Six particles with a Gaussian well in two dimensions: the lowest level of each permutation symmetry

Six particles of equal mass move in the two-dimensional continuum at zero total momentum, with H = Σpᵢ²/2m + Σv(rᵢⱼ) over 15 pairs and v(r) = −8 exp(−r²). Units are ħ = m = 1. Functions of their positions are sorted by Young diagrams, from the symmetric [6] to the antisymmetric [1,1,1,1,1,1]. Bound the bottom E of the spectrum for each diagram. Which orderings follow?

Bounds and ranges are rounded outwards (lower ends down, upper ends up). Gaps come from the printed numbers.

Pairs. At zero total momentum H is the sum over pairs of ap² + v with a = 2/6 (Hall–Post), so an even pair is above that operator's lowest even level, and an odd pair above its lowest odd one (0 if there is none). These are at least −5.077 and −2.545. On average, even pairs outnumber odd ones by the diagram's content, Σ(column − row).
Stars. H is also half the sum, over each choice of a central particle, of the others moving independently around it in ap² + v with a = 1/5 (Lévy-Leblond). They must fill its levels as if each column of the diagram were one kind of fermion. Let Fₙ be the sum of the lowest n states; labels such as 1p count the levels within a partial wave. A column of length n then contributes [(6 − n)Fₙ + nFₙ₋₁]/2. The lowest states are at or above −5.675 (1s), −3.574 (1p ×2), −1.942 (2s) and −1.732 (1d ×2).
diagram | content | even, odd pairs | pairs: E ≥
[6] | 15 | 15, 0 | −76.16
[5,1] | 9 | 12, 3 | −68.56
[4,2] | 5 | 10, 5 | −63.50
[4,1,1] | 3 | 9, 6 | −60.97
[3,3] | 3 | 9, 6 | −60.97
[3,2,1] | 0 | 7.5, 7.5 | −57.17
[3,1,1,1] | −3 | 6, 9 | −53.37
[2,2,2] | −3 | 6, 9 | −53.37
[2,2,1,1] | −5 | 5, 10 | −50.84
[2,1,1,1,1] | −9 | 3, 12 | −45.78
[1,1,1,1,1,1] | −15 | 0, 15 | −38.18
Stars beat pairs for none of these; for [1,1,1,1,1,1] they give 3 F₅ ≥ −49.50.

Upper bounds come from one determinant for each column, a product that has exactly that symmetry because the columns fill nested sets of oscillator orbitals, the lowest being exp(−r²/2s), filled in the order x, y, xx, xy, …. With Q quanta, their internal kinetic energy is (Q + 5)/2s, and their potential energy is a sum of Talmi integrals Iₖ, the means of v in the densities r²ᵏ exp(−r²/2s). As v is concave in r², any tangent α + λr² lies above it, and that solvable problem bounds E from the same side (envelope theory). The gap to the best lower bound is relative to the size of the lower bound.
diagram | Q | ⟨V⟩ | s | E ≤ | envelope: E ≤ | gap
[6] | 0 | 15I₀ | 0.128 | −76.01 | −73.60 | 0.20%
[5,1] | 1 | 12I₀ + 3I₁ | 0.134 | −68.24 | −64.98 | 0.47%
[4,2] | 2 | (39/4)I₀ + (9/2)I₁ + (3/4)I₂ | 0.141 | −60.77 | −56.58 | 4.3%
[4,1,1] | 2 | 9I₀ + 6I₁ | 0.14 | −60.54 | −56.58 | 0.71%
[3,3] | 3 | (33/4)I₀ + (9/2)I₁ + (9/4)I₂ | 0.148 | −53.60 | −48.43 | 12%
[3,2,1] | 3 | 7I₀ + 7I₁ + I₂ | 0.146 | −53.20 | −48.43 | 6.9%
[3,1,1,1] | 4 | (23/4)I₀ + (35/4)I₁ − (7/4)I₂ + (9/4)I₃ | 0.155 | −46.75 | −40.53 | 12%
[2,2,2] | 4 | 5I₀ + 8I₁ + 2I₂ | 0.151 | −45.92 | −40.53 | 14%
[2,2,1,1] | 5 | (69/16)I₀ + (153/16)I₁ − (33/16)I₂ + (51/16)I₃ | 0.163 | −40.02 | −32.89 | 21%
[2,1,1,1,1] | 6 | (21/8)I₀ + (93/8)I₁ − (33/8)I₂ + (39/8)I₃ | 0.171 | −33.49 | −25.53 | 27%
[1,1,1,1,1,1] | 8 | 15I₁ − 9I₂ + 9I₃ | 0.192 | −21.25 | −11.67 | 44%

What follows. The bounds order 44 of the 55 pairs of diagrams, through chains of these steps: [6] is below [5,1]; [5,1] is below [4,2], [4,1,1] and [3,3]; [4,2] and [4,1,1] are below [3,2,1], [3,1,1,1] and [2,2,2]; [3,3] is below [3,1,1,1], [2,2,2] and [2,2,1,1]; [3,2,1] is below [2,2,1,1] and [2,1,1,1,1]; [3,1,1,1] and [2,2,2] are below [2,1,1,1,1] and [1,1,1,1,1,1]; and more. The step from [6] to [5,1] costs between 7.45 and 7.92.